An expectation value from energy bounds for a Hulthén potential with exponential terms

(a) A particle in three dimensions has H = −∇² + V with V = −1/(e^r − 1) − 4e^(−r) − e^(−2r) (ħ²/2m = 1). E₀ is its lowest energy. Enclose ⟨(1 − e^(−r))⁻¹⟩₀, the average in the eigenstate of energy E₀.
(b) As in (a), with V = −6/(e^r − 1) − 4e^(−r) − e^(−2r).

Bounds are rounded outwards (lower ones down, upper ones up). Gaps and percentages come from the rounded numbers as printed.

(a) The ground state has no node, so work among s states. On u = rψ, with u(0) = 0, H acts as −u″ + Vu. Put z = 1 − e^(−r) ∈ (0, 1), so that z′ = 1 − z and V = −1/z − 4 + 6z − z².

If H + λO ≥ e, then E₀ + λ⟨O⟩₀ ≥ e. With an upper bound on E₀, each sign of λ bounds ⟨O⟩₀ from one side. Here O = 1/z. The state u = z e^(−ar) has ⟨zⁿ⁺¹⟩/⟨zⁿ⟩ = (n + 3)/(2a + n + 3), and kinetic energy a(a + 1). So ⟨H⟩ = a(a + 1) − a − 1 − 4 + 18/(2a + 3) − 6/((a + 2)(2a + 3)), which has a minimum near a = 0.714, and a = 2/3 gives E₀ ≤ 10/9 − 5/3 − 4 + 54/13 − 27/52 = −431/468 < −0.920. That decimal is used below.

For real W(r), integrating ‖u′ + Wu‖² by parts gives H = A†A + U, with A = d/dr + W and U = V + W′ − W² (it is enough to treat u that vanish near r = 0). As A†A ≥ 0, H ≥ inf U, and a number lies under U if the difference can be written with no negative term.

With λ = 1/3, V becomes −2/(3z) − 4 + 6z − z². For W = −1/z + 21/20 + 83z/100,
  W′ = 1/z² − 1/z + 83/100 − 83z/100 and W² = 1/z² − 21/(10z) − 223/400 + 1743z/1000 + 6889z²/10000
  U = 13/(30z) − 209/80 + 3427z/1000 − 16889z²/10000
  z(U + 23/50) = 13/30 − 861z/400 + 3427z²/1000 − 16889z³/10000 = (z − 1/2)²(138423/80000 − 16889z/10000) + 731/960000 + z/80000 + z²/128 ≥ 0
so H + (1/3)O ≥ −23/50 = −0.46. Hence ⟨O⟩₀ ≥ (−23/50 + 0.92)/(1/3) = 69/50 = 1.38.

With λ = −1/3, V becomes −4/(3z) − 4 + 6z − z². For W = −1/z + 11/8 + 3z/4,
  W′ = 1/z² − 1/z + 3/4 − 3z/4 and W² = 1/z² − 11/(4z) + 25/64 + 33z/16 + 9z²/16
  U = 5/(12z) − 233/64 + 51z/16 − 25z²/16
  z(U + 155/96) = 5/12 − 389z/192 + 51z²/16 − 25z³/16 = (z − 1/2)²(13/8 − 25z/16) + (1/96)(1 − z) ≥ 0
so H − (1/3)O ≥ −155/96 > −1.615. Hence ⟨O⟩₀ ≤ (−155/96 + 0.92)/(−1/3) = 1667/800 < 2.084.

So 1.380 ≤ ⟨(1 − e^(−r))⁻¹⟩₀ ≤ 2.084, a gap of 72% of the observable's standard deviation (0.978). Numerically (uncertified) ⟨(1 − e^(−r))⁻¹⟩₀ ≈ 1.7090. On the same scale the lower bound misses it by 34%, and the upper by 38%.

(b) Put z = 1 − e^(−r) ∈ (0, 1), so that z′ = 1 − z and V = −6/z + 1 + 6z − z².

Take u = (1 + z/2)φ with φ = z e^(−3r), so that u′/φ = 1/z − 3 − 5z/2. Averaging over the normalized φ², ⟨zⁿ⁺¹⟩/⟨zⁿ⟩ = (n + 3)/(n + 9), so ⟨1/z²⟩ = 28, ⟨1/z⟩ = 4, ⟨z⟩ = 1/3, ⟨z²⟩ = 2/15, ⟨z³⟩ = 2/33 and ⟨z⁴⟩ = 1/33. Then
  norm = ⟨1 + z + z²/4⟩ = 1 + 1/3 + 1/30 = 41/30
  kinetic = ⟨1/z² − 6/z + 4 + 15z + 25z²/4⟩ = 28 − 24 + 4 + 5 + 5/6 = 83/6
  potential = ⟨−6/z − 5 + 11z/2 + 21z²/4 + z³/2 − z⁴/4⟩ = −24 − 5 + 11/6 + 7/10 + 1/33 − 1/132 = −17453/660
and E₀ ≤ (83/6 − 17453/660)/(41/30) = −203/22 < −9.22.

With λ = 1/5, V becomes −29/(5z) + 1 + 6z − z². For W = −1/z + 86/25 + 13z/25,
  W′ = 1/z² − 1/z + 13/25 − 13z/25 and W² = 1/z² − 172/(25z) + 6746/625 + 2236z/625 + 169z²/625
  U = 2/(25z) − 5796/625 + 1189z/625 − 794z²/625
  z(U + 5351/625) = 2/25 − 89z/125 + 1189z²/625 − 794z³/625 = (1 − z)[(794/625)(z − 395/1588)² + 111/79400] ≥ 0
so H + (1/5)O ≥ −5351/625 > −8.57. Hence ⟨O⟩₀ ≥ (−5351/625 + 203/22)/(1/5) = 9153/2750 > 3.32.

With λ = −1/5, V becomes −31/(5z) + 1 + 6z − z². For W = −1/z + 363/100 + z/2,
  W′ = 1/z² − 1/z + 1/2 − z/2 and W² = 1/z² − 363/(50z) + 121769/10000 + 363z/100 + z²/4
  U = 3/(50z) − 106769/10000 + 187z/100 − 5z²/4
  z(U + 161/16) = 3/50 − 384z/625 + 187z²/100 − 5z³/4 = (z − 1/5)²(64079/48000 − 5z/4) + (1681/48000)(z − 89/205)² ≥ 0
so H − (1/5)O ≥ −161/16 > −10.07. Hence ⟨O⟩₀ ≤ (−161/16 + 203/22)/(−1/5) = 735/176 < 4.18.

So 3.32 ≤ ⟨(1 − e^(−r))⁻¹⟩₀ ≤ 4.18, a gap of 28% of the observable's standard deviation (3.12). Numerically (uncertified) ⟨(1 − e^(−r))⁻¹⟩₀ ≈ 3.717. On the same scale the lower bound misses it by 13%, and the upper by 15%.